Two-sided bounds on the π ionization energies of 1-cyanonaphthalene

1-Cyanonaphthalene, C₁₁H₇N, has the SMILES N#Cc1cccc2ccccc12, whose order numbers its heavy atoms. It is held planar, with these (y, z) in Å: N1 (−1.93, 3.48), C2 (−1.09, 2.67), C3 (−0.06, 1.67), C4 (1.27, 2.06), C5 (2.30, 1.10), C6 (1.99, −0.25), C7 (0.64, −0.69), C8 (0.30, −2.07), C9 (−1.01, −2.48), C10 (−2.05, −1.52), C11 (−1.76, −0.17), C12 (−0.42, 0.28). Hydrogens lie on the outer bisectors, with C–H = 1.09 Å. Ĥ is the Coulomb Hamiltonian of 8 of its 12 valence π electrons (72 electrons in all are frozen) in 8 orbitals: π₃² π₄² π₅² π₆² of Hartree–Fock (RHF) in 6-31G, and the lowest 4 of the 6 virtual π combinations closest to the STO-3G space. Its rounded integrals define a finite-basis problem, not the continuum one. Energies are in eV, with totals counted from E(RHF) = −474.907 Eh. The Fock levels are π₃ −12.46 (21% on C5), π₄ −10.77 (15% each on C11 and C8), π₅ −9.26, π₆ −8.30, π₇ 3.35 (21% on C6), π₈ 5.15, π₉ 6.46 and π₁₀ 8.90. Percentages are uncertified weights of orbitals on atoms and, below, of vectors in excitations i → a of the RHF determinant (only the largest are listed).

ψ is the lowest of 1764 ¹A′ states (in Cs). Bound the vertical ionization energies I₁ ≤ I₂ ≤ …, counted within each symmetry, to ²A″ states of C₁₁H₇N⁺ in the same orbitals, with trial spaces of up to n + 1 holes and n particles (1h, 2h1p, …) and sharp floors under higher levels. Bounds are rounded outwards. Widths are taken from the printed bounds; other table entries, intermediate steps and diagnostics use unrounded values.

As exceptions, the intervals for I + ε and comparisons between bounds come from the printed numbers. In the tables, the Ritz value θ₁ is an upper bound, and so is rounded up.

A converged Temple bound fixes ψ's energy at −1.7406. Counted from there, Ritz values θ_j are upper bounds on I_j. Let W be the Gram matrix of their residuals, with W₁₁ = σ₁². Let β_m be level m + 1, rounded down after an untimed diagonalization and proved by a Cholesky factorization, so that I_(m+1) ≥ β_m. If θ_m < β_m, the eigenvalues of the m×m matrix θ_j δ_jk − W_jk/√((β_m − θ_j)(β_m − θ_k)) are lower bounds on I₁ to I_m (Lehmann; Temple for m = 1).

²A″ has 2352 states, beginning with 91% π₆ hole, 90% π₅ hole, 88% π₄ hole and 78% π₃ hole, and β₁ = 9.31, β₂ = 10.68 and β₃ = 11.75. The bare π₆ hole has θ = 8.303 + 1.741, and 23% of its variance is from 2h1p terms; its largest part is 8.4% π₅² π₆ → π₈². At 3h2p, θ₁ = 8.494, θ₂ = 9.402, W₁₁ = 2.788, W₂₂ = 2.899 and |W₁₂| = 0.009113. Temple gives I₁ ≥ 8.494 − 2.788/(9.31 − 8.494) ≈ 5.07. For m = 2 the diagonal is 8.494 − 2.788/2.186 = 7.22 and 9.402 − 2.899/1.278 = 7.13, and the coupling 0.009113/√(2.186×1.278) = 0.00545, so I₁ ≥ 7.13 and I₂ ≥ 7.21.
space | size | ms | θ₁ | σ₁ | I₁ ≥ (m = 1) | I₁ ≥ (m = 2) | I₁ ≥ (m = 3) | I₂ without β₁ | I₃ without β₂
1h | 4 | 11 | 10.05 | 5.61 | – | – | – | ≤ 11.00 | ≤ 12.52
2h1p | 68 | 8 | 9.51 | 4.78 | – | −117 | – | [−9.98, 10.50] | ≤ 11.95
3h2p | 412 | 15 | 8.50 | 1.67 | 5.07 | 7.13 | 7.39 | [7.65, 9.41] | [8.17, 10.79]
4h3p | 1176 | 190 | 8.45 | 1.13 | 6.96 | 7.86 | 8.05 | [8.73, 9.36] | [9.06, 10.74]
5h4p | 1940 | 770 | 8.415 | 0.222 | 8.359 | 8.393 | 8.400 | [9.293, 9.316] | [10.628, 10.685]
6h5p | 2284 | 1100 | 8.4143 | 0.114 | 8.3998 | 8.4085 | 8.4103 | [9.3082, 9.3151] | [10.663, 10.685]
At 5h4p, m = 3 is 3.7 times as tight as Temple.

The best bounds, including those from β, compare with Koopmans' theorem (ε is the Fock level, as rounded) as follows, for the distinct tabulated levels enclosed to within 2 eV:
state | largest part | I | width/I | Koopmans' −ε | I + ε
1 ²A″ | 91% π₆ hole | [8.4103, 8.4143] | 0.048% | 8.30 | [0.1103, 0.1143]
2 ²A″ | 90% π₅ hole | [9.31, 9.3151] | 0.055% | 9.26 | [0.0500, 0.0551]
3 ²A″ | 88% π₄ hole | [10.68, 10.685] | 0.047% | 10.77 | [−0.090, −0.085]